Weighted clusters for the spin-1/2 Heisenberg model in a field on the bond-decorated face-centred cubic lattice, h = 1.2

Spins 1/2 sit on the infinite face-centred cubic lattice with an extra site on every bond. Its 3D cell has seven sites (A, B1 to B6), and B1(0,−1,−1) is B1 shifted by (0,−1,−1) cells. Each cell's twelve bonds are equivalent, with J = 1: A–B1, A–B1(0,−1,−1), A–B2, A–B2(0,−1,0), A–B3, A–B3(−1,0,−1), A–B4, A–B4(−1,1,0), A–B5, A–B5(0,0,1), A–B6, A–B6(1,0,0).
H = Σ J Sᵢ·Sⱼ − h Σ Sᶻᵢ counts each bond once, with h = 1.2 and ħ = 1. Bound the ground-state energy per site, e.

Bounds are rounded outwards (lower ones down, upper ones up), and the levels in the term-by-term sum down. Gaps and percentages come from the printed numbers.

Let c be the mean of ⟨S·S⟩ over the bonds and m(A), m(B) those of ⟨Sᶻ⟩ over each letter's sites. Then e = (12/7)c − (6/35)m(A) − (36/35)m(B). Let each bond take the field 0.1 |J| from an A site and 0.6 |J| from a B site. One bond splits by its total Sᶻ, with levels −0.25 ± √0.3125, −0.1, 0.6. Term by term, e ≥ −(12/7) × 0.8091 > −1.3871.

Any state bounds e from above. These repeat a unit along the given cell vectors, perhaps with commuting or disjoint gates on top, so that interval arithmetic can evaluate them on the infinite lattice.
optimized unit | repeated by | e ≤
seven unentangled spins | (1,0,0) (0,1,0) (0,0,1) | −0.8571
seven spins with 12 commuting gates exp(−iθSᶻSᶻ), one a bond, in local axes | (1,0,0) (0,1,0) (0,0,1) | −0.9220
two 14-site clusters | (1,1,1) (1,0,2) (1,−1,−1) | −0.8944
one 14-site cluster joined by two 4-site gates | (1,0,0) (1,−1,1) (0,1,1) | −0.9105

For Anderson's cluster bound, spread one cell's total couplings, 12 for c, −1.2 for m(A) and −7.2 for m(B), over the matching terms in a cluster, to make an operator W. Averaged over its symmetry copies, ⟨W⟩ = 7e in the ground state, so e ≥ λ/7 for its lowest eigenvalue λ. The weights can be tuned, and other terms added with weights that cancel over equivalent places, since neither changes that average. These are six of 47 clusters tried with tuned weights, each the best trade-off of bound and simplicity in its size range, except IV, picked as a weaker contrast:
I, B1 with its two neighbours and two further sites: B1, A, A(0,1,1), B6, B6(1,0,0)
II, a bond with five of its twelve neighbours: A, B1, A(0,1,1), B4, B5, B2(0,−1,0), B3(−1,0,−1)
III, B1 with its two neighbours and six further sites: B1, A, A(0,1,1), B6, B6(1,0,0), B2, B3, B5(0,0,1), B4(−1,1,0)
IV, A with eight of its twelve neighbours: A, B2, B3, B5(0,0,1), B4(−1,1,0), B4, B5, B2(0,−1,0), B3(−1,0,−1)
V, a bond with ten of its twelve neighbours: A, B1, A(0,1,1), B1(0,−1,−1), B2, B3, B5(0,0,1), B4(−1,1,0), B4, B5, B2(0,−1,0), B3(−1,0,−1)
VI, A with its twelve neighbours: A, B1, B2, B3, B4, B5, B6, B2(0,−1,0), B5(0,0,1), B6(1,0,0), B1(0,−1,−1), B3(−1,0,−1), B4(−1,1,0)

The table has certified lower bounds on e, with the number of free weights in brackets. The gap is from a row's best bound to the best trial state's energy, relative to that energy's magnitude, 0.9220.
cluster | sites | bonds | equal weights | tuned weights | added pair terms | added three-site terms | gap | seconds
I | 5 | 4 | −1.0968 | −1.0341 (4) | −1.0334 (8) | −1.0334 (10) | 12% | 0.2
II | 7 | 6 | −1.0458 | −0.9910 (4) | −0.9908 (10) | −0.9908 (16) | 7.5% | 0.9
III | 9 | 8 | −1.0112 | −0.9644 (6) | −0.9643 (20) | −0.9643 (54) | 4.6% | 2
IV | 9 | 8 | −0.9693 | none free | −0.9693 (2) | −0.9693 (6) | 5.1% | 2
V | 12 | 11 | −0.9795 | −0.9396 (8) | −0.9396 (38) | −0.9396 (186) | 1.9% | 4
VI | 13 | 12 | −0.9358 | none free | none free | not run | 1.5% | 0.8

Number the sites of V from 1 to 12. Each row's terms share its weight evenly.
for | terms | equal weight | mean in a ground state of that W | tuned weight
c | 1–2 | 12/11 | −0.174 | 2.2
c | 1–4 | 12/11 | −0.302 | 0.9
c | 1–5, 1–6, 1–7, 1–8 | 48/11 | −0.302 | 3.8
c | 1–9, 1–10, 1–11, 1–12 | 48/11 | −0.302 | 3.8
c | 2–3 | 12/11 | −0.681 | 1.3
m(A) | 1 | −0.6 | −0.404 | −0.5
m(A) | 3 | −0.6 | −0.230 | −0.7
m(B) | 2 | −0.72 | 0.232 | −6.8
m(B) | 4 | −0.72 | 0.489 | 0
m(B) | 5, 6, 7, 8 | −2.88 | 0.489 | −0.2
m(B) | 9, 10, 11, 12 | −2.88 | 0.489 | −0.2
Equal weights let c be −0.681 on 2–3 but −0.174 on the equivalent 1–2. Tuning gives these two terms the weights 1.3 and 2.2, and both means become −0.300 in a mixture of the tuned W's lowest states. For total Sᶻ = 2, 3, 4, 5, 6, W's lowest levels are −6.3793, −6.4806, −6.5773, −6.5729, −1.2000, and no other sector goes below the least of them. With these rounded weights, interval Cholesky factorization proves W ≥ −6.5773, so e ≥ −0.9397. The table's −0.9396 comes from a separate certificate, with the weights tuned to seven decimals.

The best lower bound is the table's entry for VI with equal weights, whose certificate isn't printed. So −0.9358 ≤ e ≤ −0.9220, which is 0.0649 to 0.0787 below the unentangled state's −0.8571.
uncertified mean | optimum of cluster VI | best trial state | difference × coefficient in e
c | −0.2913 | −0.2883 | 0.0051
m(A) | −0.4083 | −0.4374 | 0.0050
m(B) | 0.4924 | 0.4890 | 0.0035
The last column adds up to 0.0136, which differs from cluster VI's gap of 0.0138 owing to rounding.

Retuning cluster V, without added terms, at other values of h gives these bounds, beside its uncertified means:
h | e ≥ | c | m(A) | m(B)
0.45 | −0.6738 | −0.30 | −0.40 | 0.48
0.7 | −0.7624 | −0.30 | −0.40 | 0.48
0.95 | −0.8510 | −0.30 | −0.41 | 0.48
1.45 | −1.0283 | −0.30 | −0.41 | 0.48
1.7 | −1.1169 | −0.30 | −0.41 | 0.48
2.2 | −1.2942 | −0.30 | −0.41 | 0.48
Used as a trial state at another h, the original ground state has energy e + (−(1/7)m(A) − (6/7)m(B))(h − 1.2), which can't be below that row's bound. Since e ≤ −0.9220, h = 2.2 gives (1/7)m(A) + (6/7)m(B) ≤ (−1.2942 + 0.9220)/(−1) ≤ 0.373 and h = 0.45 gives (1/7)m(A) + (6/7)m(B) ≥ (−0.6738 + 0.9220)/0.75 ≥ 0.330.